The order of levels in a three-term power-law potential in two dimensions

(a) A particle in two dimensions has H = −∇² + V with V = r⁴/2 + 9r² − 1/r (ħ²/2m = 1). Let E(n, ℓ) be the level with n radial nodes and angular momentum ℓ ≥ 0. Place E(1, 0) among the nodeless levels E(0, ℓ).
(b) As in (a), with V = r⁴/2 + 9r² − 2/r.

Bounds are rounded outwards (lower ones down, upper ones up). Percentages come from the rounded numbers as printed.

(a) Sector ℓ = 0. Here ∇²ψ = ψ″ + ψ′/r, with weight r. Let ξ = P exp(−∫W dr) have one node. States that vanish at ξ's node form a subspace of codimension one, on which Barta's argument works on each side, so E(1, 0) ≥ inf U with U = Hξ/ξ = V + div W − W² + (2WP′ − ∇²P)/P and div W = W′ + W/r. W is chosen to cancel the pole, and primes mean d/dr. Take P = r − 2/5 and W = 25r/8. Then
  2WP′ − ∇²P = 25r/4 − 1/r = (25/4 + 5/(2r))(r − 2/5)
  V + div W − W² = r⁴/2 − 49r²/64 + 25/4 − 1/r
  U = r⁴/2 − 49r²/64 + 25/2 + 3/(2r)
  r(U − 27/2) = r⁵/2 − 49r³/64 − r + 3/2 = (r − 9/8)²(r³/2 + 9r²/8 + 145r/128 + 9/8) + 799r/8192 + 39/512 ≥ 0
so E(1, 0) ≥ 27/2 = 13.5.

Take φ = r e^(−4r) and the orthogonal χ = (r − 1/2)φ. Matrix elements are taken as (g, Hh) = ∫(g′h′ + Vgh). Averaging over the normalized φ², ⟨rⁿ⁺¹⟩/⟨rⁿ⟩ = (n + 4)/8, so ⟨1/r²⟩ = 32/3, ⟨1/r⟩ = 8/3, ⟨r⟩ = 1/2, ⟨r²⟩ = 5/16, ⟨r³⟩ = 15/64, ⟨r⁴⟩ = 105/512, ⟨r⁵⟩ = 105/512 and ⟨r⁶⟩ = 945/4096. Then
  (φ, Hφ) = ⟨r⁴/2 + 9r² + 16 − 9/r + 1/r²⟩ = 105/1024 + 45/16 + 16 − 24 + 32/3 = 17147/3072
  (φ, Hχ) = ⟨r⁵/2 − r⁴/4 + 9r³ − 9r²/2 + 16r − 21 + 13/(2r) − 1/(2r²)⟩ = 105/1024 − 105/2048 + 135/64 − 45/32 + 8 − 21 + 52/3 − 16/3 = −503/2048
  (χ, Hχ) = ⟨r⁶/2 − r⁵/2 + 73r⁴/8 − 9r³ + 73r²/4 − 33r + 21 − 17/(4r) + 1/(4r²)⟩ = 945/8192 − 105/1024 + 7665/4096 − 135/64 + 365/64 − 33/2 + 21 − 34/3 + 8/3 = 32225/24576
  ‖χ‖² = ⟨r² − r + 1/4⟩ = 5/16 − 1/2 + 1/4 = 1/16
The Ritz values solve (E − 17147/3072)(E − 32225/1536) = 253009/262144, so E(0, 0) ≤ 27199/2048 − √((47303/6144)² + 253009/262144) < 5.52 and E(1, 0) ≤ 27199/2048 + √((47303/6144)² + 253009/262144) < 21.05.

Sector ℓ = 1, where ψ = rf(r) times a harmonic and the weight is r³. The state f = e^(−a²r²/2) has ⟨rⁿ⁺²⟩/⟨rⁿ⟩ = (n + 4)/(2a²) and ⟨r⟩ = 3√π/(4a), and kinetic energy 2a². So ⟨H⟩ = 2a² + 3/a⁴ + 18/a² − √π·a/2, which has a minimum near a = 1.83, and a = 7/4 gives E(0, 1) ≤ 49/8 + 768/2401 + 288/49 − 7√π/8 < 10.78.

Sector ℓ = 3, where ψ = r³f(r) times a harmonic and the weight is r⁷. Here H ≥ inf U with U = V + div W − W² and div W = W′ + 7W/r. For W = 16r/5 + 1/(25r),
  div W = 128/5 + 6/(25r²) and W² = 256r²/25 + 32/125 + 1/(625r²)
  U = r⁴/2 − 31r²/25 + 3168/125 − 1/r + 149/(625r²)
  r²(U − 119/5) = r⁶/2 − 31r⁴/25 + 193r²/125 − r + 149/625 = (r − 1)²[(r − 1/2)²(r²/2 + 3r/2 + 596/625) + 3403r²/5000 + 277r/5000] + r⁴/1250 + 26r³/625 ≥ 0
so E(0, 3) ≥ 119/5 = 23.8.

So E(0, 1) < E(1, 0) < E(0, 3), with 13.50 ≤ E(1, 0) ≤ 21.05, a width of 55% of its numerical height above E(0, 0). These bounds don't place E(0, 2). Numerically (uncertified), E(1, 0) ≈ 16.242, E(0, 0) ≈ 2.601, E(0, 1) ≈ 10.713, E(0, 2) ≈ 17.425 and E(0, 3) ≈ 24.020.

(b) Sector ℓ = 0. Here ∇²ψ = ψ″ + ψ′/r, with weight r. Take P = r − 2/5 and W = 25r/8. Then
  2WP′ − ∇²P = 25r/4 − 1/r = (25/4 + 5/(2r))(r − 2/5)
  V + div W − W² = r⁴/2 − 49r²/64 + 25/4 − 2/r
  U = r⁴/2 − 49r²/64 + 25/2 + 1/(2r)
  r(U − 813/64) = r⁵/2 − 49r³/64 − 13r/64 + 1/2 = (r − 1)²(r³/2 + r² + 47r/64 + 15/32) + 1/32 ≥ 0
so E(1, 0) ≥ 813/64 > 12.70.

Take φ = e^(−5r/2) and the orthogonal χ = (r − 2/5)φ. Averaging over the normalized φ², ⟨rⁿ⁺¹⟩/⟨rⁿ⟩ = (n + 2)/5, so ⟨1/r⟩ = 5, ⟨r⟩ = 2/5, ⟨r²⟩ = 6/25, ⟨r³⟩ = 24/125, ⟨r⁴⟩ = 24/125, ⟨r⁵⟩ = 144/625 and ⟨r⁶⟩ = 1008/3125. Then
  (φ, Hφ) = ⟨r⁴/2 + 9r² + 25/4 − 2/r⟩ = 12/125 + 54/25 + 25/4 − 10 = −747/500
  (φ, Hχ) = ⟨r⁵/2 − r⁴/5 + 9r³ − 18r²/5 + 25r/4 − 7 + 4/(5r)⟩ = 72/625 − 24/625 + 216/125 − 108/125 + 5/2 − 7 + 4 = 551/1250
  (χ, Hχ) = ⟨r⁶/2 − 2r⁵/5 + 227r⁴/25 − 36r³/5 + 769r²/100 − 12r + 28/5 − 8/(25r)⟩ = 504/3125 − 288/3125 + 5448/3125 − 864/625 + 2307/1250 − 24/5 + 28/5 − 8/5 = 9223/6250
  ‖χ‖² = ⟨r² − 4r/5 + 4/25⟩ = 6/25 − 8/25 + 4/25 = 2/25
The Ritz values solve (E + 747/500)(E − 9223/500) = 303601/125000, so E(0, 0) ≤ 2119/250 − √((997/100)² + 303601/125000) < −1.61 and E(1, 0) ≤ 2119/250 + √((997/100)² + 303601/125000) < 18.57.

Sector ℓ = 1, where ψ = rf(r) times a harmonic and the weight is r³. The state f = e^(−a²r²/2) has ⟨rⁿ⁺²⟩/⟨rⁿ⟩ = (n + 4)/(2a²) and ⟨r⟩ = 3√π/(4a), and kinetic energy 2a². So ⟨H⟩ = 2a² + 3/a⁴ + 18/a² − √π·a, which has a minimum near a = 1.89, and a = 9/5 gives E(0, 1) ≤ 162/25 + 625/2187 + 50/9 − 9√π/5 < 9.14.

Sector ℓ = 3, where ψ = r³f(r) times a harmonic and the weight is r⁷. Here H ≥ inf U with U = V + div W − W² and div W = W′ + 7W/r. For W = 3,
  div W = 21/r and W² = 9
  U = r⁴/2 + 9r² − 9 + 19/r
  r(U − 115/6) = r⁵/2 + 9r³ − 169r/6 + 19 = (r − 1)²(r³/2 + 2r²/3 + 59r/6 + 19) + r⁴/3 ≥ 0
so E(0, 3) ≥ 115/6 > 19.16.

So E(0, 1) < E(1, 0) < E(0, 3), with 12.70 ≤ E(1, 0) ≤ 18.57, a width of 38% of its numerical height above E(0, 0). These bounds don't place E(0, 2). Numerically (uncertified), E(1, 0) ≈ 13.660, E(0, 0) ≈ −1.907, E(0, 1) ≈ 9.040, E(0, 2) ≈ 16.205 and E(0, 3) ≈ 23.009.